The three lowest ¹S levels of Li⁺, with all forces screened at κ = 0.03

Two electrons move in continuous space around a fixed nucleus of charge 3. In atomic units,
H = p₁²/2 + p₂²/2 − 3exp(−0.03r₁)/r₁ − 3exp(−0.03r₂)/r₂ + exp(−0.03r₁₂)/r₁₂.
The ¹S sector has L = 0, even parity and symmetry in the positions of 1 and 2. Its continuum starts at E∞, the screened 1s energy of Li²⁺. Enclose its lowest levels E₁ ≤ E₂ ≤ E₃, relative to the binding energies Bₖ = E∞ − Eₖ, taking the bound on E₄ from a homotopy.

Bounds and the final ranges are rounded outwards (lower ends down, upper ends up), but Ritz values along the path to the nearest. Gaps, shortfalls and margins come from the printed numbers, unless stated otherwise.

The start. Dropping exp(−0.03r₁₂)/r₁₂ leaves H(0), two electrons in −3exp(−0.03r)/r. Counting nodes in interval arithmetic gives −4.410670561 ≤ E∞ ≤ −4.410670560. Every other orbital lies above −1.1, and twice that exceeds E∞, so below E∞ one electron stays in 1s. Screening raises a level by between 0 and 0.09:
orbital | Coulomb | screened ≥ | Coulomb + 0.09
1s | −4.50000 | −4.41068 | −4.41000
2s | −1.12500 | −1.03765 | −1.03500
3s | −0.50000 | −0.41581 | −0.41000
4s | −0.28125 | −0.20122 | −0.19125
5s | −0.18000 | −0.10496 | −0.09000
6s | −0.12500 | −0.05560 | −0.03500
7s | −0.09184 | −0.02854 | −0.00184
Adding E∞, the lowest ¹S levels of H(0) are at least −8.8214 (1s²), −5.4484 (1s2s), −4.8265 (1s3s), −4.6119 (1s4s), −4.5157 (1s5s), −4.4663 (1s6s) and −4.4393 (1s7s).

The homotopy. H(t) = H(0) + t exp(−0.03r₁₂)/r₁₂ increases with t, so a lower bound on a level holds for all later t. Each step picks a t at which level j is still under the known bound ρ on level j + 1, and bounds level j by Temple's inequality, Eⱼ ≥ ⟨H⟩ − σ²/(ρ − ⟨H⟩), for a function of 99 terms with variance σ². It starts from H(0)'s level 7, and rounds each bound down:
t | known | ⟨H(t)⟩ | σ² | new
0.54 | E₇ ≥ −4.4393 | −4.44167 | 4.79e-6 | E₆ ≥ −4.4437
1 | E₆ ≥ −4.4437 | −4.44694 | 1.16e-5 | E₅ ≥ −4.4506
1 | E₅ ≥ −4.4506 | −4.48928 | 4.13e-5 | E₄ ≥ −4.4904
So the index falls from 7 to 4, and that level's Ritz value at t = 1 is −4.4897.

The lowest Ritz values along the path, in the homotopy's space of 99 terms:
t | E₁ | E₂ | E₃ | E₄ | E₅
0 | −8.8213 | −5.4483 | −4.8265 | −4.6119 | −4.5156
0.25 | −8.3699 | −5.2890 | −4.7580 | −4.5760 | −4.4950
0.5 | −7.9378 | −5.1437 | −4.6957 | −4.5437 | −4.4767
0.75 | −7.5250 | −5.0121 | −4.6397 | −4.5149 | −4.4607
1 | −7.1311 | −4.8940 | −4.5898 | −4.4897 | −4.4469

Temple and Lehmann. Take the bound on E₄ as ρ = −4.4904. No level lies between E₃ and ρ, so (H − E₃)(H + 4.4904) ≥ 0. Any ψ with ⟨H⟩ < −4.4904 and variance σ² then gives E₃ ≥ ⟨H⟩ − σ²/(−4.4904 − ⟨H⟩). Temple's bound uses the third Rayleigh–Ritz function, and Lehmann's the function that maximizes the right-hand side, among
ψ = P(Ω) exp(−3r₁ − 0.51r₂) + P(Ω − 2) exp(−4.5r₁ − 4.5r₂) + (1 ↔ 2),
where each P(n) is any polynomial of degree n in r₁, r₂, r₁₂ (absent for n < 0). The table gives the Ritz upper bound, that function's variance, the two lower bounds, and the gap from Lehmann to Ritz.
Ω | terms | Ritz | σ² | Temple | Lehmann | gap/B₃ | seconds
1 | 4 | −0.41 | 13.0 | – | – | – | 0.04
2 | 11 | −4.567 | 0.0481 | −5.20 | −4.648 | 0.45 | 0.1
3 | 23 | −4.585 | 0.0348 | −4.96 | −4.600 | 0.084 | 0.2
4 | 42 | −4.5894 | 0.005902 | −4.650 | −4.5917 | 0.013 | 0.5
5 | 69 | −4.58979 | 6.85e-4 | −4.5967 | −4.59064 | 0.0047 | 0.9
6 | 106 | −4.58982 | 7.99e-5 | −4.59063 | −4.59002 | 0.0011 | 2
7 | 154 | −4.589822 | 1.22e-5 | −4.58995 | −4.589858 | 2.0e-4 | 3
Up to Ω = 1 the Ritz value exceeds −4.4904, so no lower bound is given. At Ω = 3, by the unrounded values, Lehmann gives up about 0.052 in ⟨H⟩ to cut σ² from 0.0348 to 0.00285. Interval arithmetic certifies −4.589858 ≤ E₃ ≤ −4.589822, and the upper bound gives the scale B₃ ≈ 0.1792.

A certificate of 10 terms:
ψ = (1 − r₂ − 0.056r₂r₁₂ − 0.2r₂³ + 0.0059r₂r₁₂² + 0.055r₂⁴) exp(−3r₁ − 0.51r₂) + (1.9 + 4r₂ + 12r₂r₁₂ − 1.5r₁₂²) exp(−4.5r₁ − 4.5r₂) + (1 ↔ 2)
has ⟨H⟩ ≈ −4.52148 and σ² ≈ 0.002195. Subtracting 0.002195/0.03108 gives E₃ ≥ −4.5922, which is 0.013 B₃ short of the upper bound. Refitting without each term in turn, with unrounded coefficients, multiplies the shortfall by 1.4, 1.2, 1.1, 1.6, 1.2, 5.3, 1.6, 1.2, 1.4, 1.1.

Uncertified moments of three trial functions for E₃, where a cusp is the mean logarithmic slope of ψ at contact:
function | Ritz, Ω = 3 | Lehmann, Ω = 3 | Ritz, Ω = 7
⟨r₁⟩ = ⟨r₂⟩ | 3.667 | 5.658 | 3.492
⟨r₁₂⟩ | 6.856 | 10.83 | 6.508
⟨1/r₁₂⟩ | 0.1954 | 0.09955 | 0.2143
cusp in r₁ (Kato's value: −3) | −3.005 | −3.000 | −2.999
cusp in r₁₂ (Kato's value: 0.5) | 0.431 | 0.278 | 0.492

Level 2. The lower bound on E₃, rounded down, now serves as ρ = −4.59, with
ψ = P(Ω) exp(−3r₁ − 1.7r₂) + P(Ω − 2) exp(−4.5r₁ − 4.5r₂) + (1 ↔ 2).
Ω | terms | Ritz | σ² | Temple | Lehmann | gap/B₂ | seconds
1 | 4 | −4.60257 | 1.685 | −139 | −7.3 | 5.6 | 0.04
2 | 11 | −4.86859 | 0.2786 | −5.87 | −5.04 | 0.35 | 0.09
3 | 23 | −4.89119 | 0.0474 | −5.05 | −4.907 | 0.033 | 0.2
4 | 42 | −4.89376 | 0.00435 | −4.909 | −4.8954 | 0.0034 | 0.3
5 | 69 | −4.89394 | 4.69e-4 | −4.8955 | −4.89417 | 4.8e-4 | 0.8
6 | 106 | −4.893955 | 3.81e-5 | −4.89409 | −4.893995 | 8.3e-5 | 2
7 | 154 | −4.89395628 | 7.82e-6 | −4.893983 | −4.893968 | 2.4e-5 | 4
At Ω = 2, by the unrounded values, Lehmann gives up about 0.012 in ⟨H⟩ to cut σ² from 0.2786 to 0.0481. So −4.893968 ≤ E₂ ≤ −4.89395628, and the upper bound gives the scale B₂ ≈ 0.4833.

A certificate of 9 terms:
ψ = (r₂ − 1.2r₂² − 0.11r₂r₁₂ − 0.094r₂⁴) exp(−3r₁ − 1.7r₂) + (1 + 2.1r₂ + 0.26r₁₂ + 3.7r₂r₁₂ − 0.65r₁₂²) exp(−4.5r₁ − 4.5r₂) + (1 ↔ 2)
has ⟨H⟩ ≈ −4.8901 and σ² ≈ 0.0139. Subtracting 0.0139/0.3001 gives E₂ ≥ −4.937, which is 0.089 B₂ short of the upper bound. Refitted without each term in turn, the shortfall grows by factors of 7.0, 5.4, 1.9, 2.8, 12, 5.8, 1.5, 4.3, 2.0.

Where the slack in E₂ is. By quadrature, each range of the larger distance holds these shares of the Ritz function's probability and variance:
max(r₁, r₂) | probability at Ω = 6 | σ² at Ω = 2 | σ² at Ω = 6
below 0.2 | 0.1% | 22.3% | 49.3%
0.2 to 0.7 | 4.3% | 46.3% | 24.9%
0.7 to 3 | 57.4% | 25.5% | 14.5%
3 to 7 | 38.0% | 5.9% | 9.6%
above 7 | 0.2% | < 0.1% | 1.7%

Level 1. The lower bound on E₂, rounded down, now serves as ρ = −4.9, with
ψ = P(Ω) exp(−3r₁ − 3r₂) + P(Ω − 2) exp(−6.6r₁ − 6.6r₂) + (1 ↔ 2).
Ω | terms | Ritz | σ² | Temple | Lehmann | gap/B₁ | seconds
0 | 1 | −6.9 | 2.48 | −8.2 | −8.2 | 0.48 | 0.03
1 | 3 | −7.117 | 0.364 | −7.29 | −7.195 | 0.029 | 0.03
2 | 8 | −7.1306 | 0.0382 | −7.148 | −7.1394 | 0.0032 | 0.09
3 | 16 | −7.13098 | 0.00753 | −7.1344 | −7.1331 | 7.8e-4 | 0.2
5 | 47 | −7.131062 | 2.43e-4 | −7.13118 | −7.131128 | 2.4e-5 | 0.7
7 | 104 | −7.13106407 | 8.67e-6 | −7.1310680 | −7.1310662 | 7.8e-7 | 3
So −7.1310662 ≤ E₁ ≤ −7.13106407, and the upper bound gives the scale B₁ ≈ 2.720.

A certificate of 8 terms:
ψ = (1 + 0.39r₁₂ + 0.65r₂² − 0.3r₁r₂ + 0.54r₂r₁₂ − 0.29r₁₂² − 0.3r₂²r₁₂ + 0.08r₁₂³) exp(−3r₁ − 3r₂) + (1 ↔ 2)
has ⟨H⟩ ≈ −7.12904 and σ² ≈ 0.0151. Subtracting 0.0151/2.22904 gives E₁ ≥ −7.1359, which is 0.0018 B₁ short of the upper bound. Refitted without each term in turn, the shortfall grows by factors of 320, 22, 9.0, 4.0, 3.3, 5.4, 1.6, 1.9.

What mattered for E₁. With the space at Ω = 5 restricted in one way at a time, the unrounded bounds lie this far from the unrounded Ritz value at Ω = 7, in units of B₁:
restriction | terms | Ritz above | Lehmann below
full space | 47 | 4.6e-7 | 2.3e-5
without exp(−6.6r₁ − 6.6r₂) | 34 | 2.5e-6 | 1.2e-4
no r₁₂ in P | 18 | 0.010 | 0.11
even powers of r₁₂ in P | 28 | 0.0014 | 0.063
P linear in r₁₂ | 31 | 1.6e-4 | 0.0056
P quadratic in r₁₂ | 39 | 5.9e-6 | 3.4e-4

What the starting level buys:
start at t = 0 | steps in t | E₄ ≥ | margin over E₃'s upper bound, in B₃
E₄ ≥ −4.6119 | none | −4.6119 | too low
E₅ ≥ −4.5157 | 0.7 | −4.5256 | 0.36
E₆ ≥ −4.4663 | 0.615, 1 | −4.4913 | 0.55
E₇ ≥ −4.4393 | 0.54, 1, 1 | −4.4904 | 0.55

What follows. One unit of energy is about 27.211 eV, and the approximate values come from the lower ends. The last 2 columns show how far each lower bound falls short of the best upper one, divided by that level's scale.
k | Bₖ | ≈ Bₖ in eV | H(0) | Lehmann
1 | 2.72039350 to 2.72039564 | 74.0 | 0.62 | 7.8e-7
2 | 0.48328571 to 0.48329744 | 13.2 | 1.1 | 2.4e-5
3 | 0.179151 to 0.179188 | 4.87 | 1.3 | 2.0e-4
The fourth ¹S level is bound by at most 0.080.